BH₃⁷⁺ as a puckered square: a lower bound from the local energy, built term by term

An electron moves around these fixed nuclei, with positions (x, y, z) in bohr:
  1: charge 5 at (0.008, 0, 0.003)
  2: charge 1 at (−0.252, 0.26, −0.167)
  3: charge 1 at (−0.252, −0.26, −0.167)
  4: charge 1 at (−0.512, 0, 0.003)
E is the ground-state energy. In atomic units, without the constant repulsion between the nuclei, H = −∇²/2 + V, where V is the sum over the nuclei of −(charge)/(distance from the nucleus). Write Δ for ∇².
A variational calculation with many Gaussians gives E ≈ −19.372 (computed). The task is to prove a lower bound without a basis set.

Terms that are alike share a coefficient, and are written as sums:
  Σ is over all the nuclei
  Σ_A is over nucleus 1
  Σ_B is over nuclei 2 and 3
  Σ_C is over nucleus 4
  Σ_K is over the pairs (1, 2) and (1, 3), 0.41 apart
  Σ_L is over the pairs (2, 4) and (3, 4), 0.41 apart
  Σ_M is over the pair (1, 4), 0.52 apart
  Σ_N is over the pair (2, 3), 0.52 apart
  Σ_U is over the triples (1, 2, 4) and (1, 3, 4)
Inside a sum, a, b and d are the electron's distances from the first, second and third nucleus. So |∇a| = 1 and Δa = 2/a, and c = ∇a·∇b is the cosine of the angle between the directions to the two nuclei. Also r² = x² + y² + z².

The local energy of φ = exp(−S) is
  W = Hφ/φ = V + ΔS/2 − |∇S|²/2.
For any state ψ, integration by parts gives ⟨ψ|H − W|ψ⟩ = ∫|∇ψ − ψ∇φ/φ|²/2 ≥ 0, so E ≥ inf W (Barta's inequality). Here S must be finite inside the region. It may have cusps, but no kink across a surface, which would add a delta function to W. W is concave in the coefficients of S, so optimizing them is a convex problem with one constraint for each configuration, and only a few constraints are active. Adding a multiple of f to S changes W at the rate Δf/2 − ∇S·∇f. It can raise the best bound by at most its coefficient times the sum of these rates, weighted by the active constraints' Lagrange multipliers. Limits are for ε → 0⁺. Where W diverges, the constraint is that its leading coefficient is not negative, and the rates are those of that coefficient. The rates use the printed coefficients. Multipliers and optimized values are only computed. The multipliers add up to 1, apart from those where W diverges, and negligible ones are left out. “Proved” means that W ≥ the bound was verified for all configurations by interval arithmetic on boxes, with 1/r as a coordinate far away, and with each pole bounded through its coefficient. Proved bounds are rounded down, and the gaps and their percentages come from the bounds and E as printed.

Start with S = α Σ_A(a) + β Σ_B(a) + γ Σ_C(a), a product of orbitals on all the nuclei. W's poles at the nuclei must not be negative, so α ≥ 5, β ≥ 1 and γ ≥ 1. But far away all the ∇a are parallel, so |∇S|² tends to at least 64, and the best bound is only −32. S needs each cusp only near its own nucleus.

Each new term comes from a scan of simple ones, with additive constants sized from the variational calculation. Every candidate in turn is added, with all the coefficients roughly optimized, and one is picked by how close its bound comes to the computed E, with a penalty for a long formula. The other candidates shown are sampled afterwards, favouring those that gain, but leaving out any that beat it or nearly tie. Pairs of the candidates shown are tried too, though some may be skipped. A pair is kept only if it looks clearly better than those tried that include the term picked and have no tiny coefficient. The search also tries dropping a term that it added earlier. These tries are reported only when they are adopted.

Round 1. About 340 candidates are tried for a term δf, including these:
  f = Σ_L(ln(a + b)), Δf = Σ_L(2/(a(a + b)) + 2/(b(a + b)) − 2(1 + c)/(a + b)²).
  f = ln(5 Σ_A(exp(−4a)) + Σ_B(exp(−4a)) + Σ_C(exp(−4a))).
  f = ln(2 Σ_A(exp(−6a)) + Σ_B(exp(−6a)) + Σ_C(exp(−6a))).
  f = ln(Σ(exp(−2.5a))), for which, with m for the sum, ∇m = Σ((−2.5 exp(−2.5a))∇a), Δm = Σ((6.25 − 5/a) exp(−2.5a)) and Δf = Δm/m − |∇m|²/m².
  f = x/(0.02 + r²), Δf = 8r²x/(0.02 + r²)³ − 10x/(0.02 + r²)².
With all the coefficients optimized again:
  f | best δ | bound
  Σ_L(ln(a + b)) | 0.054 | −29.0
  ln(5 Σ_A(exp(−4a)) + Σ_B(exp(−4a)) + Σ_C(exp(−4a))) | −0.67 | −19.9
  ln(2 Σ_A(exp(−6a)) + Σ_B(exp(−6a)) + Σ_C(exp(−6a))) | −0.29 | −20.2
  ln(Σ(exp(−2.5a))) | −1.2 | −20.5
  x/(0.02 + r²) | no gain (meaning under about 1% of what is left to gain)
Keep ln(5 Σ_A(exp(−4a)) + Σ_B(exp(−4a)) + Σ_C(exp(−4a))), so that S = α Σ_A(a) + β Σ_B(a) + γ Σ_C(a) + δ ln(5 Σ_A(exp(−4a)) + Σ_B(exp(−4a)) + Σ_C(exp(−4a))).
With δ = −0.67, γ = 0.1, β = 0.16 and α = 2.66, E ≥ −19.93 is proved, which leaves a gap of 0.56 to the computed E.
At the optimum, the active constraints are:
  (1) (0.12, 0, 0.06), 0.13 from nucleus 1: multiplier 0.37
  (2) (−0.25, 0, −0.26), 0.28 from nuclei 2 and 3: multiplier 0.36
  (3) (−0.17, 0.04, 0.18), 0.25 from nucleus 1: multiplier 0.17
  (4) (−0.14, 0, −0.27), 0.30 from nuclei 2 and 3: multiplier 0.1

Round 2. About 330 candidates are tried for a term ηf, including these:
  f = Σ_L(1/(0.2 + ab)), Δf = Σ_L(−2a/(b(0.2 + ab)²) − 2b/(a(0.2 + ab)²) − 2c/(0.2 + ab)² + 2a²/(0.2 + ab)³ + 2b²/(0.2 + ab)³ + 4abc/(0.2 + ab)³).
  f = Σ_K(ln(a + b)), Δf = Σ_K(2/(a(a + b)) + 2/(b(a + b)) − 2(1 + c)/(a + b)²).
  f = Σ_K(ln(0.2 + ab)), Δf = Σ_K(2a/(b(0.2 + ab)) + 2b/(a(0.2 + ab)) + 2c/(0.2 + ab) − a²/(0.2 + ab)² − b²/(0.2 + ab)² − 2abc/(0.2 + ab)²).
  f = ln(Σ(a)), for which, with m for the sum, ∇m = Σ((1)∇a), Δm = Σ(2/a) and Δf = Δm/m − |∇m|²/m².
With all the coefficients optimized again:
  f | rates at (1), (2), (3), (4) | weighted sum | best η | bound
  Σ_L(1/(0.2 + ab)) | 38, −18, −5.6, −8.9 | 5.7 | 0.013 | −19.88
  Σ_K(ln(a + b)) | −11, −3.9, −9.8, −2.8 | −7.4 | −0.040 | −19.66
  Σ_K(ln(0.2 + ab)) | 7.0, 1.4, −4.3, 0.59 | 2.4 | 0.091 | −19.74
  ln(Σ(a)) | −6.2, 2.6, −0.74, 1.4 | −1.3 | −0.035 | −19.89
Keep Σ_K(ln(a + b)), so that S = α Σ_A(a) + β Σ_B(a) + γ Σ_C(a) + δ ln(5 Σ_A(exp(−4a)) + Σ_B(exp(−4a)) + Σ_C(exp(−4a))) + η Σ_K(ln(a + b)).
With η = −0.04, δ = −0.66, γ = 0.13, β = 0.22 and α = 2.81, E ≥ −19.67 is proved, which leaves a gap of 0.30.
At the optimum, the active constraints are:
  (1) (−0.12, 0, −0.25), 0.28 from nucleus 1: multiplier 0.35
  (2) (−0.14, 0.17, 0.26), 0.34 from nucleus 1: multiplier 0.3
  (3) (−0.36, 0, −0.35), 0.34 from nuclei 2 and 3: multiplier 0.25
  (4) (0.17, 0, 0.06), 0.17 from nucleus 1: multiplier 0.1
  (5) (0.008 + ε, 0, 0.003), on nucleus 1: εW → α − 3.62δ + 4.94η − 5 (to three digits), multiplier 1.8

Round 3. About 330 candidates are tried for a term ζf, including these:
  f = Σ_B(ln(0.02 + a²)), Δf = Σ_B(6/(0.02 + a²) − 4a²/(0.02 + a²)²).
  f = Σ_B(a²/(0.3 + a)), Δf = Σ_B(6/(0.3 + a) − 6a/(0.3 + a)² + 2a²/(0.3 + a)³).
  f = Σ_M(ab/(1 + a + b)), Δf = Σ_M(2a/(b(1 + a + b)) + 2b/(a(1 + a + b)) + 2c/(1 + a + b) − 2a(2 + c)/(1 + a + b)² − 2b(2 + c)/(1 + a + b)² + 4ab(1 + c)/(1 + a + b)³).
  f = Σ_B(a²/(0.1 + a)), Δf = Σ_B(6/(0.1 + a) − 6a/(0.1 + a)² + 2a²/(0.1 + a)³).
  f = ln(Σ_A(exp(−2.5a)) + Σ_B(exp(−2.5a)) + 5 Σ_C(exp(−2.5a))).
  f = ln(2 Σ_A(exp(−10a)) + Σ_B(exp(−10a)) + Σ_C(exp(−10a))).
  f = Σ_U(1/(a + b + d)).
With all the coefficients optimized again:
  f | rates at (1), (2), (3), (4), (5) | weighted sum | best ζ | bound
  Σ_B(ln(0.02 + a²)) | 17, −19, −12, −27, 0 | −5.5 | −0.0078 | −19.642
  Σ_B(a²/(0.3 + a)) | 4.8, −3.1, 0.44, −5.2, 0 | 0.34 | 0.14 | −19.633
  Σ_M(ab/(1 + a + b)) | −0.28, −0.61, −0.48, −0.098, 0.34 | 0.20 | 0.76 | −19.573
  Σ_B(a²/(0.1 + a)) | 5.32, −3.77, −0.0769, −6.05, 0 | 0.11 | 0.24 | −19.635
  ln(Σ_A(exp(−2.5a)) + Σ_B(exp(−2.5a)) + 5 Σ_C(exp(−2.5a))) | −1.30, 2.79, 1.66, 6.57, −0.809 | −0.0022 | no gain
  ln(2 Σ_A(exp(−10a)) + Σ_B(exp(−10a)) + Σ_C(exp(−10a))) | 25, 31, 31, 0.15, −9.8 | 8.2 | 0.018 | −19.548
  Σ_U(1/(a + b + d)) | 2.9, 9.5, 10, 13, −2.3 | 3.5 | 0.0046 | −19.650
Keep ln(2 Σ_A(exp(−10a)) + Σ_B(exp(−10a)) + Σ_C(exp(−10a))), so that S = α Σ_A(a) + β Σ_B(a) + γ Σ_C(a) + δ ln(5 Σ_A(exp(−4a)) + Σ_B(exp(−4a)) + Σ_C(exp(−4a))) + η Σ_K(ln(a + b)) + ζ ln(2 Σ_A(exp(−10a)) + Σ_B(exp(−10a)) + Σ_C(exp(−10a))).
With ζ = 0.018, η = −0.04, δ = −0.717, γ = 0.11, β = 0.201 and α = 2.777, E ≥ −19.554 is proved, which leaves a gap of 0.18.
At the optimum, the active constraints are:
  (1) (−0.05, 0.07, 0.28), 0.29 from nucleus 1: multiplier 0.41
  (2) (−0.247, 0.098, −0.325), 0.23 from nucleus 2: multiplier 0.38
  (3) (−0.057, 0, −0.145), 0.16 from nucleus 1: multiplier 0.16
  (4) (0.17, 0, 0.04), 0.17 from nucleus 1: multiplier 0.05
  (5) (0.008 + ε, 0, 0.003), on nucleus 1: εW → α − 3.62δ + 4.94η − 9.8ζ − 5 (to three digits), multiplier 1.5

Round 4. About 310 candidates are tried for a term κf, including these:
  f = Σ_N(ln(a + b)), Δf = Σ_N(2/(a(a + b)) + 2/(b(a + b)) − 2(1 + c)/(a + b)²).
  f = Σ_M(b/(1 + a)), Δf = Σ_M(2/(b(1 + a)) − 2b/(a(1 + a)²) − 2c/(1 + a)² + 2b/(1 + a)³).
  f = Σ_K((a − b)²), Δf = Σ_K(12 − 4a/b − 4b/a − 4c).
  f = 1/(0.2 + r²), Δf = 8r²/(0.2 + r²)³ − 6/(0.2 + r²)².
  f = Σ_C(√(0.05 + a²)), Δf = Σ_C(3/√(0.05 + a²) − a²/((0.05 + a²)√(0.05 + a²))).
With all the coefficients optimized again:
  f | rates at (1), (2), (3), (4), (5) | weighted sum | best κ | bound
  Σ_N(ln(a + b)) | −5.53, 1.98, 11.0, −6.88, 0 | −0.099 | no gain
  Σ_M(b/(1 + a)) | 0.24, 0.73, 1.5, −4.0, −0.52 | −0.36 | −0.17 | −19.522
  Σ_K((a − b)²) | 0.67, 0.21, 6.8, −4.3, −1.6 | −1.2 | −0.039 | −19.529
  1/(0.2 + r²) | 17, 20, −23, −9.2, 0 | 10 | 0.0018 | −19.540
  Σ_C(√(0.05 + a²)) | −0.42, 0.46, 1.9, −3.8, 0 | 0.12 | 0.31 | −19.526
Keep Σ_M(b/(1 + a)), so that S = α Σ_A(a) + β Σ_B(a) + γ Σ_C(a) + δ ln(5 Σ_A(exp(−4a)) + Σ_B(exp(−4a)) + Σ_C(exp(−4a))) + η Σ_K(ln(a + b)) + ζ ln(2 Σ_A(exp(−10a)) + Σ_B(exp(−10a)) + Σ_C(exp(−10a))) + κ Σ_M(b/(1 + a)).
With κ = −0.2, ζ = 0.012, η = −0.04, δ = −0.62, γ = 0.27, β = 0.233 and α = 2.966, E ≥ −19.527 is proved, which leaves a gap of 0.16.
At the optimum, the active constraints are:
  (1) (0.132, 0, 0.175), 0.21 from nucleus 1: multiplier 0.48
  (2) (−0.099, 0.059, −0.055), 0.14 from nucleus 1: multiplier 0.27
  (3) (−0.33, 0.11, −0.31), 0.22 from nucleus 2: multiplier 0.23
  (4) (−0.03, 0, 0.24), 0.24 from nucleus 1: multiplier 0.02
  (5) (0.008 + ε, 0, 0.003), on nucleus 1: εW → α − 3.62δ + 4.94η − 9.8ζ − 0.52κ − 5 (to three digits), multiplier 0.48

Round 5. About 310 candidates are tried for a term νf, including these:
  f = Σ_L((a − b)²), Δf = Σ_L(12 − 4a/b − 4b/a − 4c).
  f = Σ_L(b/(1 + a)), Δf = Σ_L(2/(b(1 + a)) − 2b/(a(1 + a)²) − 2c/(1 + a)² + 2b/(1 + a)³).
  f = Σ_B(ln(0.05 + a²)), Δf = Σ_B(6/(0.05 + a²) − 4a²/(0.05 + a²)²).
  f = Σ_L(ab/(1 + a + b)), Δf = Σ_L(2a/(b(1 + a + b)) + 2b/(a(1 + a + b)) + 2c/(1 + a + b) − 2a(2 + c)/(1 + a + b)² − 2b(2 + c)/(1 + a + b)² + 4ab(1 + c)/(1 + a + b)³).
  f = ln(Σ_A(exp(−2.5a)) + Σ_B(exp(−2.5a)) + 5 Σ_C(exp(−2.5a))).
  f = Σ_L(b/(0.3 + a)), Δf = Σ_L(2/(b(0.3 + a)) − 2b/(a(0.3 + a)²) − 2c/(0.3 + a)² + 2b/(0.3 + a)³).
  f = y²/√(0.2 + r²), Δf = −7y²/((0.2 + r²)√(0.2 + r²)) + 3r²y²/((0.2 + r²)²√(0.2 + r²)) + 2/√(0.2 + r²).
With all the coefficients optimized again:
  f | rates at (1), (2), (3), (4), (5) | weighted sum | best ν | bound
  Σ_L((a − b)²) | 0.89, 1.7, 2.4, 1.2, 0 | 1.5 | 0.050 | −19.487
  Σ_L(b/(1 + a)) | −2.4, 4.8, 0.74, 0.34, 0 | 0.32 | 0.065 | −19.513
  Σ_B(ln(0.05 + a²)) | −23.5, 40.3, 4.01, −17.9, 0 | 0.17 | no gain
  Σ_L(ab/(1 + a + b)) | −2.46, 3.45, 0.360, −0.869, 0 | −0.18 | −0.17 | −19.501
  ln(Σ_A(exp(−2.5a)) + Σ_B(exp(−2.5a)) + 5 Σ_C(exp(−2.5a))) | 6.6, −9.5, 0.19, 3.2, −0.81 | 0.32 | 0.060 | −19.513
  Σ_L(b/(0.3 + a)) | −1.4, 5.1, 2.5, 2.5, 0 | 1.3 | 0.0097 | −19.516
  y²/√(0.2 + r²) | 2.0, 1.5, 1.2, 2.0, 0 | 1.7 | 0.012 | −19.508
Keep Σ_L((a − b)²), so that S = α Σ_A(a) + β Σ_B(a) + γ Σ_C(a) + δ ln(5 Σ_A(exp(−4a)) + Σ_B(exp(−4a)) + Σ_C(exp(−4a))) + η Σ_K(ln(a + b)) + ζ ln(2 Σ_A(exp(−10a)) + Σ_B(exp(−10a)) + Σ_C(exp(−10a))) + κ Σ_M(b/(1 + a)) + ν Σ_L((a − b)²).
With ν = 0.05, κ = −0.3, ζ = 0.006, η = −0.036, δ = −0.552, γ = 0.345, β = 0.249 and α = 3.081, E ≥ −19.49 is proved, which leaves a gap of 0.12.

In all, S = 3.081 Σ_A(a) + 0.249 Σ_B(a) + 0.345 Σ_C(a) − 0.552 ln(5 Σ_A(exp(−4a)) + Σ_B(exp(−4a)) + Σ_C(exp(−4a))) − 0.036 Σ_K(ln(a + b)) + 0.006 ln(2 Σ_A(exp(−10a)) + Σ_B(exp(−10a)) + Σ_C(exp(−10a))) − 0.3 Σ_M(b/(1 + a)) + 0.05 Σ_L((a − b)²)
gives E ≥ −19.49. The gap is 0.61% of the binding energy, −E.